An expectation value from energy bounds for a sextic potential on the line

A particle on the line has H = −d²/dx² + V with V = x⁶/4 (ħ²/2m = 1). E₀ is its lowest energy. Enclose ⟨x²⟩₀, the average in the eigenstate of energy E₀.

Bounds are rounded outwards (lower ones down, upper ones up). Gaps and percentages come from the rounded numbers as printed.

The ground state has no node, so work among even states. By symmetry all formulas are written for x > 0.

If H + λO ≥ e, then E₀ + λ⟨O⟩₀ ≥ e. With an upper bound on E₀, each sign of λ bounds ⟨O⟩₀ from one side. Here O = x². Take ψ = (1 + 2x²/3)φ with φ = e^(−x²), so that ψ′/φ = −4x³/3 − 2x/3. Averaging over the normalized φ², ⟨xⁿ⁺²⟩/⟨xⁿ⟩ = (n + 1)/4, so ⟨x²⟩ = 1/4, ⟨x⁴⟩ = 3/16, ⟨x⁶⟩ = 15/64, ⟨x⁸⟩ = 105/256 and ⟨x¹⁰⟩ = 945/1024. Then
  norm = ⟨4x⁴/9 + 4x²/3 + 1⟩ = 1/12 + 1/3 + 1 = 17/12
  kinetic = ⟨16x⁶/9 + 16x⁴/9 + 4x²/9⟩ = 5/12 + 1/3 + 1/9 = 31/36
  potential = ⟨x¹⁰/9 + x⁸/3 + x⁶/4⟩ = 105/1024 + 35/256 + 15/256 = 305/1024
and E₀ ≤ (31/36 + 305/1024)/(17/12) = 10681/13056 < 0.8181. That decimal is used below.

For real W(x), integrating ‖ψ′ + Wψ‖² by parts gives H = A†A + U, with A = d/dx + W and U = V + W′ − W² (W(0) = 0 leaves no boundary term). As A†A ≥ 0, H ≥ inf U, and a number lies under U if the difference can be written with no negative term.

With λ = 1, V becomes x⁶/4 + x². For W = 9x³/50 + 29x/25,
  W′ = 27x²/50 + 29/25 and W² = 81x⁶/2500 + 261x⁴/625 + 841x²/625
  U = 136x⁶/625 − 261x⁴/625 + 243x²/1250 + 29/25
  U − 23/20 = (x² − 1)²(136x²/625 + 259/27500) + (9/1100)(x² − 4/15)² ≥ 0
so H + O ≥ 23/20 = 1.15. Hence ⟨O⟩₀ ≥ (23/20 − 0.8181) = 3319/10000 > 0.331.

With λ = −1, V becomes x⁶/4 − x². For W = 17x³/40 + 11x/40,
  W′ = 51x²/40 + 11/40 and W² = 289x⁶/1600 + 187x⁴/800 + 121x²/1600
  U = 111x⁶/1600 − 187x⁴/800 + 319x²/1600 + 11/40
  U − 11/40 = 111x⁶/1600 − 187x⁴/800 + 319x²/1600 = (111/1600)x²(x² − 187/111)² + 11x²/4440 ≥ 0
so H − O ≥ 11/40 = 0.275. Hence ⟨O⟩₀ ≤ (11/40 − 0.8181)/(−1) = 5431/10000 < 0.544.

So 0.331 ≤ ⟨x²⟩₀ ≤ 0.544, a gap of 39% of the observable's standard deviation (0.546). Numerically (uncertified) ⟨x²⟩₀ ≈ 0.4355. On the same scale the lower bound misses it by 19%, and the upper by 20%.